Bottom of the lowest band, from local energies, in a tetragonal lattice with space group P4̄m2

A particle in the infinite continuum has H = −∇² + V, where

V = 0.1 C₁ + 0.05 C₂ + 0.1 C₃
C₁ = cos z
C₂ = cos x + cos y
C₃ = cos x sin z − cos y sin z

The coordinates are the phases bᵢ·r of the cell's reciprocal basis, so ∇² = ∂x² + ∂y² + 0.75∂z², with energies in units of ħ²b₁²/2m. Reciprocal vectors G = (h, j, l) have integer entries, and |G|² = h² + j² + 0.75l². Bound the least energy E₀, which is measured from V's mean.

Bounds and percentage ranges are rounded outwards (lower limits down, upper ones up). Percentages come from the printed numbers.

Term by term V ≥ −(0.1×1 + 0.05×2 + 0.1×2) = −0.4, and subdividing the cell proves V ≥ v = −0.224. To improve on E₀ ≥ −0.224, write H = (∇ + ∇S)†·(∇ + ∇S) + ε, with S real and periodic. Here ε = V + ∇²S − |∇S|² is the local energy of exp(−S). The first term is nonnegative and annihilates exp(−S), so min ε ≤ E₀ ≤ max ε (Barta).

Build S from C₁, C₂ and C₃. Each symmetrized wave C below has −∇²C = tC, so its coefficient in ∇Cᵢ·∇Cⱼ is that in CᵢCⱼ times (tᵢ + tⱼ − t)/2.

wave | t | size at most
C₁ | 0.75 | 1
C₂ | 1 | 2
C₃ | 1.75 | 2
C₄ = cos x cos z + cos y cos z | 1.75 | 2
C₅ = cos x cos y | 2 | 1
C₆ = cos 2z | 3 | 1
C₇ = cos 2x + cos 2y | 4 | 2
C₈ = cos x sin 2z − cos y sin 2z | 4 | 2
C₉ = cos 2x sin z − cos 2y sin z | 4.75 | 2
C₁₀ = cos x cos y cos 2z | 5 | 1
C₁₁ = cos 2x cos 2z + cos 2y cos 2z | 7 | 2

C₁² = 1/2 + (1/2) C₆, so |∇C₁|² = 3/8 − (3/8) C₆
C₁C₂ = C₄, so ∇C₁·∇C₂ = 0
C₁C₃ = (1/2) C₈, so ∇C₁·∇C₃ = −(3/8) C₈
C₂² = 1 + 2 C₅ + (1/2) C₇, so |∇C₂|² = 1 − (1/2) C₇
C₂C₃ = (1/2) C₉, so ∇C₂·∇C₃ = −(1/2) C₉
C₃² = 1/2 − C₅ − (1/2) C₆ + (1/4) C₇ + C₁₀ − (1/4) C₁₁, so |∇C₃|² = 7/8 − (3/4) C₅ − (1/8) C₆ − (1/16) C₇ − (3/4) C₁₀ + (7/16) C₁₁

For S = s₁C₁ + s₂C₂ + s₃C₃, ε has mean −0.375 s₁² − s₂² − 0.875 s₃², and its terms include C₁ times 0.1 − 0.75 s₁, C₂ times 0.05 − s₂ and C₃ times 0.1 − 1.75 s₃.

The coefficients 2/15, 0.05 and 2/35 would make ∇²S cancel V. Tuned for a term-by-term estimate, S = 0.13 C₁ + 0.05 C₂ + 0.057 C₃ gives
ε = −0.011680375 + 0.0025 C₁ + 0.00025 C₃ + 0.00243675 C₅ + 0.006743625 C₆ + 0.0014530625 C₇ + 0.0055575 C₈ + 0.00285 C₉ + 0.00243675 C₁₀ − 0.0014214375 C₁₁.
The waves add up to at most 0.03719 in size, so E₀ ≥ −0.0489.

Tuned for the true minimum, S = 0.12 C₁ + 0.049 C₂ + 0.055 C₃ gives
ε = −0.010447875 + 0.01 C₁ + 0.001 C₂ + 0.00375 C₃ + 0.00226875 C₅ + 0.005778125 C₆ + 0.0013895625 C₇ + 0.00495 C₈ + 0.002695 C₉ + 0.00226875 C₁₀ − 0.0013234375 C₁₁.
At (0, π/2, 3π/2), ε ≈ −0.0244, and subdivision proves −0.0254 ≤ ε ≤ 0.013 everywhere.

Since min ε is concave in S, it can be maximized numerically, and then proved by subdivision. The listed waves join S in order of their terms' sizes in the last ε above. The shortfall is measured from the upper end of −0.011927 ≤ E₀ ≤ −0.011926, which Ritz's method and a Schur complement give in 734 fully symmetric functions (the ground state is positive, so it has that symmetry).

waves in S | rounded coefficients of C₁, C₂, C₃ | E₀ ≥ | relative shortfall | time
C₁, C₂ and C₃ | 0.12, 0.048, 0.055 | −0.0252 | 111% | 73 ms
+ C₆, C₈ | 0.13, 0.049, 0.056 | −0.0174 | 46% | 89 ms
+ C₇, C₉, C₁₁ | 0.13, 0.050, 0.057 | −0.0140 | 17% | 0.5 s
+ C₄, C₅, C₁₀ | 0.13, 0.050, 0.057 | −0.01273 | 6.7% | 0.4 s
+ 11 more from the previous row's ε | 0.13, 0.050, 0.057 | −0.01221 | 2.4% | 3.2 s
+ 22 more from the previous row's ε | 0.13, 0.050, 0.057 | −0.01208 | 1.3% | 1.6 s

The dual of the first row minimizes the energy over densities subject only to the uncertainty relation ⟨−∇²⟩ ≥ (9/64) ⟨C₁⟩²/⟨3/8 − (3/8) C₆⟩ and those for other mixtures of C₁, C₂ and C₃. These means are uncertified:

mean of | relaxed density | ground state
C₁ | −0.24 | −0.13
C₂ | −0.18 | −0.10
C₃ | −0.14 | −0.06
−∇² | 0.022 | 0.012

Second-order perturbation theory gives −0.1²×(1/2)/0.75 − 0.05²×1/1 − 0.1²×(1/2)/1.75 ≈ −0.012024, which is provably too low, by 0.81% to 0.83% of |E₀|.